Testing a bound from the variance for a well between two plateaus

(a) A particle on the line has H = −d²/dx² + V with V = 12 tanh⁴x − (1/4) tanh x (ħ²/2m = 1). E₀ is its lowest energy. Put t = tanh x ∈ (−1, 1), so that t′ = 1 − t² and V = 12t⁴ − t/4, which tends to 49/4 on the left and 47/4 on the right. The state ψ = φ = (sech x)^(5/2) has mean energy η and variance σ². Let C = η − σ. Prove or refute the claim E₀ ≥ C.
(b) A particle on the line has H = −d²/dx² + V with V = 12 tanh⁴x − 2 tanh x (ħ²/2m = 1). Put t = tanh x ∈ (−1, 1), so that t′ = 1 − t² and V = 12t⁴ − 2t, which tends to 14 on the left and 10 on the right. The state ψ = φ = e^(x/2) (sech x)^(5/2) has mean energy η and variance σ². The rest is as in (a).
(c) A particle on the line has H = −d²/dx² + V with V = 12 tanh⁴x − 4 tanh x (ħ²/2m = 1). Put t = tanh x ∈ (−1, 1), so that t′ = 1 − t² and V = 12t⁴ − 4t, which tends to 16 on the left and 8 on the right. The state ψ = φ = e^x·sech³x has mean energy η and variance σ². The rest is as in (a).

Bounds are rounded outwards (lower ones down, upper ones up), energy variances are rounded up, and in the proof C is rounded towards E₀. Gaps and percentages come from the rounded numbers as printed.

(a) For ψ = φ = (sech x)^(5/2), (H − 5/2)ψ = (12t⁴ − 35t²/4 − t/4)φ. Averaging over the normalized φ², (n + 5)⟨tⁿ⁺¹⟩ = n⟨tⁿ⁻¹⟩, so ⟨t⟩ = 0, ⟨t²⟩ = 1/6, ⟨t³⟩ = 0, ⟨t⁴⟩ = 1/16, ⟨t⁵⟩ = 0, ⟨t⁶⟩ = 1/32 and ⟨t⁸⟩ = 7/384. Then
  (ψ, (H − 5/2)ψ) = ⟨12t⁴ − 35t²/4 − t/4⟩ = 3/4 − 35/24 = −17/24
  ‖(H − 5/2)ψ‖² = ⟨144t⁸ − 210t⁶ − 6t⁵ + 1225t⁴/16 + 35t³/8 + t²/16⟩ = 21/8 − 105/16 + 1225/256 + 1/96 = 659/768
so η = 5/2 − 17/24 = 43/24 and σ² = 659/768 − (17/24)² = 821/2304. So C = 43/24 − √(821/2304) = 43/24 − √821/48 < 1.195. Some point of the spectrum lies within σ of η, but it need not be the lowest.

For real W(x), integrating ‖ψ′ + Wψ‖² by parts gives H = A†A + U, with A = d/dx + W and U = V + W′ − W². As A†A ≥ 0, E₀ ≥ inf U, and a number lies under U if the difference can be written with no negative term. With W = bt³ + at, U = −b²t⁶ + (−2ab − 3b + 12)t⁴ + (−a² − a + 3b)t² − t/4 + a, and inf U is largest near a = 1.72 and b = 1.46. For W = 4t³/3 + 5t/3,
  W′ = −4t⁴ + 7t²/3 + 5/3 and W² = 16t⁶/9 + 40t⁴/9 + 25t²/9
  U = −16t⁶/9 + 32t⁴/9 − 4t²/9 − t/4 + 5/3
  U − 201/128 = −16t⁶/9 + 32t⁴/9 − 4t²/9 − t/4 + 37/384 = (t − 3/8)²[(t + 3/8)²[(16/9)(t + 1)(1 − t) + 23/18] + 115/1152] + (269/768)(t − 1/4)² ≥ 0
so E₀ ≥ 201/128 > 1.570. That exceeds C, so the claim is true here. From above, E₀ ≤ η.

So 1.570 ≤ E₀ ≤ 1.792, a gap of 12% of the zero-point energy (1.80). Numerically (uncertified) E₀ ≈ 1.7682. On the same scale the lower bound misses it by 11%, and the upper by 1.3%. C ≈ 1.1947 lies below the numerical E₀ by 32% of that scale. The next level is near 5.68, against η ≈ 1.79.

(b) For ψ = φ = e^(x/2) (sech x)^(5/2), (H − 9/4)ψ = (12t⁴ − 35t²/4 + t/2)φ. Averaging over the normalized φ², (n + 5)⟨tⁿ⁺¹⟩ = n⟨tⁿ⁻¹⟩ + ⟨tⁿ⟩, so ⟨t⟩ = 1/5, ⟨t²⟩ = 1/5, ⟨t³⟩ = 3/35, ⟨t⁴⟩ = 3/35, ⟨t⁵⟩ = 1/21, ⟨t⁶⟩ = 1/21 and ⟨t⁸⟩ = 1/33. Then
  (ψ, (H − 9/4)ψ) = ⟨12t⁴ − 35t²/4 + t/2⟩ = 36/35 − 7/4 + 1/10 = −87/140
  ‖(H − 9/4)ψ‖² = ⟨144t⁸ − 210t⁶ + 12t⁵ + 1225t⁴/16 − 35t³/4 + t²/4⟩ = 48/11 − 10 + 4/7 + 105/16 − 3/4 + 1/20 = 4913/6160
so η = 9/4 − 87/140 = 57/35 and σ² = 4913/6160 − (87/140)² < 0.412. Exactly, σ² = 11087/26950, so C = 57/35 − √(11087/26950) < 0.988.

With W = bt + a, U = 12t⁴ − (b² + b)t² − (2ab + 2)t + b − a², and inf U is largest near a = −0.500 and b = 2.00. For W = 2t − 1/2,
  W′ = 2 − 2t² and W² = 4t² − 2t + 1/4
  U = 12t⁴ − 6t² + 7/4
  U − 1 = 12t⁴ − 6t² + 3/4 = 12(t² − 1/4)² ≥ 0
so E₀ ≥ 1. That exceeds C, so the claim is true here. From above, E₀ ≤ η.

So 1.000 ≤ E₀ ≤ 1.629, a gap of 30% of the zero-point energy (2.12). Numerically (uncertified) E₀ ≈ 1.5959. On the same scale the lower bound misses it by 28%, and the upper by 1.6%. C ≈ 0.9872 lies below the numerical E₀ by 29% of that scale. The next level is near 5.58, against η ≈ 1.63.

(c) For ψ = φ = e^x·sech³x, (H − 2)ψ = (12t⁴ − 12t² + 2t)φ. Averaging over the normalized φ², (n + 6)⟨tⁿ⁺¹⟩ = n⟨tⁿ⁻¹⟩ + 2⟨tⁿ⟩, so ⟨t⟩ = 1/3, ⟨t²⟩ = 5/21, ⟨t³⟩ = 1/7, ⟨t⁴⟩ = 1/9, ⟨t⁵⟩ = 5/63, ⟨t⁶⟩ = 5/77 and ⟨t⁸⟩ = 5/117. Then
  (ψ, (H − 2)ψ) = ⟨12t⁴ − 12t² + 2t⟩ = 4/3 − 20/7 + 2/3 = −6/7
  ‖(H − 2)ψ‖² = ⟨144t⁸ − 288t⁶ + 48t⁵ + 144t⁴ − 48t³ + 4t²⟩ = 80/13 − 1440/77 + 80/21 + 16 − 48/7 + 20/21 = 4076/3003
so η = 2 − 6/7 = 8/7 and σ² = 4076/3003 − (6/7)² < 0.623. Exactly, σ² = 13088/21021, so C = 8/7 − √(13088/21021) < 0.354.

With W = kt³ + bt + a, U = −k²t⁶ + (−2bk − 3k + 12)t⁴ − 2akt³ + (−b² − b + 3k)t² − (2ab + 4)t + b − a², and inf U is largest near a = −0.831, b = 1.96 and k = 1.12. For W = 4t³/3 + 5t/3 − 2/3,
  W′ = −4t⁴ + 7t²/3 + 5/3 and W² = 16t⁶/9 + 40t⁴/9 − 16t³/9 + 25t²/9 − 20t/9 + 4/9
  U = −16t⁶/9 + 32t⁴/9 + 16t³/9 − 4t²/9 − 16t/9 + 11/9
  U − 1/2 = (t − 1/2)²[(t + 1)[(16/9)(t + 1/2)²(1 − t) + (8t/9 + 16/9)] + 2/3] + 5t²/9 ≥ 0
so E₀ ≥ 1/2 = 0.5. That exceeds C, so the claim is true here. From above, E₀ ≤ η.

So 0.500 ≤ E₀ ≤ 1.143, a gap of 27% of the zero-point energy (2.41). Numerically (uncertified) E₀ ≈ 1.0968. On the same scale the lower bound misses it by 25%, and the upper by 1.9%. C ≈ 0.3538 lies below the numerical E₀ by 31% of that scale. The next level is near 5.21, against η ≈ 1.14.